Beyond T2 with three-electron density matrices: boryldiazomethane (H₂BCHNN) with its N2–C–B–H2 dihedral at 90°, (6e, 6o)

The model geometry is planar Cs, with these bond lengths in Å: N1–N2 1.12; C–N2 1.32; B–C 1.51; C–H1 1.08; B–H2 1.20; B–H3 1.20. Angles: N1–N2–C 180°, N2–C–B 119°, H1–C–B 128°, H2–B–C 119°, H3–B–C 120°. Dihedral: N2–C–B–H2 180°. From there the two halves turn rigidly about B–C, until the dihedral N2–C–B–H2 is 90°. H is the Coulomb Hamiltonian of 6 electrons in the 6 natural orbitals of a singlet CASSCF/cc-pVDZ solution, with 11 inner orbitals kept full. This finite model is defined by its integrals in double precision, and its lower bounds say nothing about the continuum.

Orbitals (main atomic weights):
1: σ(C–N2, B–C); B 2p 28%, C 2s 28%, C 2p 23%
2: σ(C–N2); C 2p 41%, N2 2p 31%
3: mixed; C 2p 63%, N 2p 34%
4: π*(N1–N2, C–N2); N2 2p 37%, C 2p 34%
5: σ*(C–N2); C 2p 39%, N2 2s 27%, C 2s 18%
6: σ*(B–C); B 2p 28%, B 2s 22%, C 2p 18%

The determinant Φ with occupations |222000⟩ lies at −173.0959 hartree. E is H's lowest singlet eigenvalue, in millihartree (mEh) from there, and −E will be called the correlation energy. How much of the gap that the two-electron conditions leave do the four three-electron conditions close, and which of them matter?

Energy bounds are rounded outwards (lower ones down, upper ones up). The gaps and percentages that follow come from the printed numbers.

⟨H⟩ is linear in the one- and two-electron density matrices (the moments), so its minimum under conditions that every state obeys is a lower bound, here certified in interval arithmetic. The minimizing moments are called the optimum. With annihilators a, occupations n = a†a and their total N, ⟨B†B⟩ ≥ 0 for any linear combination B of monomials aa (D), a†a† (Q) or a†a (G). For aaa (T1) or a†aa (T2), the three-electron terms cancel in ⟨B†B + BB†⟩ ≥ 0. The moments are spin-invariant, and obey the sum rules ⟨X(N − 6)⟩ = ⟨XS_z⟩ = 0 for X = 1 or a†a.

Full CI (175 singlet functions) gives a state Ψ with the leading weights |222000⟩ 0.953, |220200⟩ 0.026, |211110⟩ 0.0075, |202020⟩ 0.0026, |121101⟩ 0.0025, |022002⟩ 0.0024. Ψ proves E ≤ −70.4730 and is numerically exact, so a lower bound's gap to that is its own slack. With two-electron moments alone:
conditions | E ≥ | gap | gap over −E | seconds
DQG | −74.97 | 4.497 | 6.4% | 0.09
DQG+T1 | −71.625 | 1.152 | 1.6% | 0.2
DQG+T1+T2 | −70.6206 | 0.1476 | 0.21% | 1.4

T1 and T2 each ask only that a sum of two squares be positive. With three-electron moments as further unknowns, each square can be held positive alone: ⟨B†B⟩ ≥ 0 for B of type aaa (D3) and a†a†a† (Q3), which add up to T1, and a†aa (E3) and a†a†a (F3), which add up to T2. The sum rules, now also with X = a†a†aa, tie the 20 electron triples to the 15 pairs. The unknowns grow from 372 to 3,067, and the new conditions are matrices of these sizes.
operators | size
D3, Q3, spin 1/2 | 70
D3, Q3, spin 3/2 | 20
E3, F3, spin 1/2 | 216
E3, F3, spin 3/2 | 90

Each line below adds some of them to DQG+T1+T2. An eigenvalue is the least value of a condition's mean square over B with coefficients of norm 1, and the last column has those below −10⁻⁵ of the conditions left out, at the optimum found. That optimum is uncertified. Its three-electron moments do not enter ⟨H⟩ and need not be unique, so one violated inequality can sometimes be mended at no cost, even where the whole condition cannot.
added | E ≥ | gap over −E | share of the DQG+T1+T2 gap closed | seconds | eigenvalues
D3 and Q3 | −70.6206 | 0.21% | 0% | 43 | E3 −0.0015, F3 −0.0016
E3 | −70.4888 | 0.022% | 89% | 49 | Q3 −0.00007, F3 −0.00011
F3 | −70.4840 | 0.016% | 93% | 79 | D3 −0.00007, E3 −0.00010
E3 and F3 | −70.4751 | 0.0030% | 99% | 61 | –
all four | −70.4750 | 0.0028% | 99% | 77 | –

With D3 and Q3, the optimum violates F3, for example on orbitals 1 [σ(C–N2, B–C)], 2 [σ(C–N2)], 3 [mixed], 4 [π*(N1–N2, C–N2)] and 6 [σ*(B–C)]. Take B₁ = a†₄↑a†₆↑a₃↓, B₂ = a†₂↑a†₄↑a₄↓ and B₃ = a†₁↑a†₄↑a₄↓.
rounded mean of | Ψ | optimum
B₁†B₁ = n₃↓(1−n₄↑)(1−n₆↑) = n₃↓ − n₃↓n₄↑ − n₃↓n₆↑ + n₃↓n₄↑n₆↑ | 0.957252 | 0.957208
B₂†B₂ = (1−n₂↑)(1−n₄↑)n₄↓ | 0.002564 | 0.002736
B₃†B₃ = (1−n₁↑)(1−n₄↑)n₄↓ | 0.001188 | 0.001217
B₁†B₂ = −(1−n₄↑)a†₂↑a†₃↓a₆↑a₄↓ | 0.013440 | 0.013632
B₁†B₃ = −(1−n₄↑)a†₁↑a†₃↓a₆↑a₄↓ | 0.028232 | 0.028711
B₂†B₃ = −(1−n₄↑)n₄↓a†₁↑a₂↑ | −0.000484 | −0.000571
For B = B₁ − 10B₂ − 26B₃, the last column gives ⟨B†B⟩ = 0.957208 + 100×0.002736 + 676×0.001217 − 20×0.013632 − 52×0.028711 − 520×0.000571 = −0.009032, against 0.028196 in Ψ. T2 lets this pass, because the optimum's ⟨BB†⟩ is about 4.0, which makes up for it. Imposing this 3×3 block alone gains next to nothing.

The optima can be compared with Ψ. In this selection, n with no arrow counts both spins, and S is an orbital's spin.
rounded mean of | Ψ | all four | DQG+T1+T2 | DQG
n₁ | 1.987 | 1.987 | 1.987 | 1.985
n₂ | 1.982 | 1.982 | 1.982 | 1.981
n₃ | 1.935 | 1.935 | 1.935 | 1.927
n₄ | 0.065 | 0.065 | 0.065 | 0.072
n₅ | 0.018 | 0.018 | 0.018 | 0.020
n₆ | 0.013 | 0.013 | 0.013 | 0.015
a†₄↑a†₄↓a₃↓a₃↑ | −0.158 | −0.158 | −0.158 | −0.167
a†₅↑a†₅↓a₂↓a₂↑ | −0.052 | −0.052 | −0.053 | −0.058
a†₆↑a†₆↓a₁↓a₁↑ | −0.050 | −0.050 | −0.050 | −0.056
S₃·S₄ | −0.007 | −0.007 | −0.006 | −0.005
S₂·S₅ | −0.006 | −0.006 | −0.005 | −0.006

So −70.4750 ≤ E ≤ −70.4730. The three-electron conditions divide the gap by about 0.1476/0.0020 = 74, for 55 times the run time.